A one-dimensional cluster A₂BC with contact forces

The real line holds two bosons A of mass 1, one particle B of mass 2 and one particle C of mass 1. H = Σpᵢ²/2mᵢ + Σgᵢⱼδ(xᵢ − xⱼ) over six pairs (ħ = 1), where g(AA) = 1, g(AB) = 0, g(AC) = −2 and g(BC) = −1. Is A₂BC stable, and where is the bottom E of its spectrum?

Decimal bounds, including those on the margin of stability, are rounded outwards (lower ones down, upper ones up). Percentages come from the printed bounds.

A pair of reduced mass μ has the cusp exp(−κ|x|), with κ = −μg: κ(AA) = −1 × 1/2 = −1/2, κ(AB) = 0 × 2/3 = 0, κ(AC) = 2 × 1/2 = 1 and κ(BC) = 1 × 2/3 = 2/3. So AC is bound at −½ × 1 × 2 = −1 and BC is bound at −½ × 2/3 × 1 = −1/3.

Hall–Post: the internal kinetic energy is the sum of the pairs' relative ones with weights (mᵢ + mⱼ)/5, and each weight divides that pair's energy. Dropping the AA repulsion leaves E ≥ −2 × 1/(2/5) − (1/3)/(3/5) = −50/9 ≥ −5.5556.

Barta: E is at least the least Hψ/ψ of any positive ψ. The product ψ of the six cusps cancels every δ, and decays in each gap at the rate a = Σκ of the pairs spanning it. With vᵢ = −∂ᵢ ln ψ/mᵢ, the six orderings up to reflection have
ordering | a | v | Hψ/ψ = −Σ½mv² | probability
AABC | 1/2, 2, 8/3 | −1/2, −3/2, −1/3, 8/3 | −1/8 − 9/8 − 1/9 − 32/9 = −59/12 | 1/24
AACB | 1/2, 2, 2/3 | −1/2, −3/2, 4/3, 1/3 | −1/8 − 9/8 − 8/9 − 1/9 = −9/4 | 1/6
ABAC | 1/2, 7/6, 8/3 | −1/2, −1/3, −3/2, 8/3 | −1/8 − 1/9 − 9/8 − 32/9 = −59/12 | 1/14
ABCA | 1/2, 7/6, 1/2 | −1/2, −1/3, 2/3, 1/2 | −1/8 − 1/9 − 2/9 − 1/8 = −7/12 | 8/21
ACAB | 1/2, 7/6, 2/3 | −1/2, −2/3, 1/2, 1/3 | −1/8 − 2/9 − 1/8 − 1/9 = −7/12 | 2/7
BAAC | 2/3, 7/6, 8/3 | −1/3, −1/2, −3/2, 8/3 | −1/9 − 1/8 − 9/8 − 32/9 = −59/12 | 3/56
The least value, in AABC, ABAC and BAAC, proves E ≥ −59/12 ≥ −4.9167. The probabilities go as 1/Πa, and averaging gives E ≤ −19/12 ≤ −1.5833.

The v need not be a gradient. Squaring ∂ᵢ + mᵢvᵢ proves E ≥ −max Σ½mv² whenever the separation speeds of two neighbours, before and after their exchange, add up to at least −2g: −2 for AA, 0 for AB, 4 for AC and 2 for BC. The optimum rounds to this, with v reversed and negated in mirror images.
ordering | v | Σ½mv²
AABC | −0.05, −1.05, −0.34, 1.79 | 2.27015
AACB | −0.6, −1.6, 0.82, 0.69 | 2.2723
ABAC | −0.31, −0.27, −0.98, 1.83 | 2.2756
ABCA | −1.02, −0.54, 0.46, 1.65 | 2.27885
ACAB | −1.6, −0.54, 1.04, 0.56 | 2.2802
BAAC | −0.16, −0.2, −1.2, 1.74 | 2.2794
In ABCA, for instance, AB has 0.48 − 0.48 = 0 with BACA, BC has 1 + 1 = 2 with ACBA and CA has 1.19 + 2.81 = 4 with ABAC. Hence E ≥ −2.2802.

For an upper bound, let the rate in a gap depend freely on the two groups that it separates: a = 0.97 for A–ABC, 0.96 for B–A₂C, 2.2 for C–A₂B, 2.1 for A₂–BC and 1.5 for AB–AC.
ordering | probability, rounded to sum to 1 | v | Σ½mv² | contacts Σga
AABC | 0.0801 | −0.97, −1.13, −0.05, 2.2 | 3.531 | 0.97 − 2.2 = −1.23
AACB | 0.1835 | −0.97, −1.13, 1.14, 0.48 | 1.989 | 0.97 − 4.2 − 0.96 = −4.19
ABAC | 0.1121 | −0.97, −0.265, −0.7, 2.2 | 3.206 | −4.4
ABCA | 0.2542 | −0.97, −0.265, 0.53, 0.97 | 1.152 | −1.5 − 1.94 = −3.44
ACAB | 0.2569 | −0.97, −0.53, 0.54, 0.48 | 0.9871 | −1.94 − 3 = −4.94
BAAC | 0.1132 | −0.48, −0.54, −0.7, 2.2 | 3.041 | 1.5 − 4.4 = −2.9
The unrounded entries give E ≤ −1.9346, and sums of 3, 8 and 24 such functions, with identical particles told apart and then symmetrized, give −1.9973, −2.0177 and −2.0309 (1.5 s).

Against E ≤ −2.0309, relative gaps are 174% for Hall–Post, 142% for Barta and 12% for the unrounded v, whose bound is −2.2764 (20 ms). Dropping the AA repulsion lowers that to −2.647. Uncertified, the optimum's multipliers (and the trial state) give probability 0.190 (0.235) to ABCA, 0.175 (0.230) to ACAB and 0.170 (0.184) to AACB, the trial state's three likeliest orderings, while ⟨δ⟩ is 0.20 (0.38) for AA, 0.39 (0.50) for AB, 0.97 (0.91) for AC and 0.87 (0.78) for BC.

The same bound on the fragments gives thresholds of at least −1.8019 for B + A₂C, at least −1.4387 for A + ABC, −1 for AB + AC, −1/3 for A₂ + BC and 0 for C + A₂B. So A₂BC is stable, by at least 0.2290, or about 11% of |E|.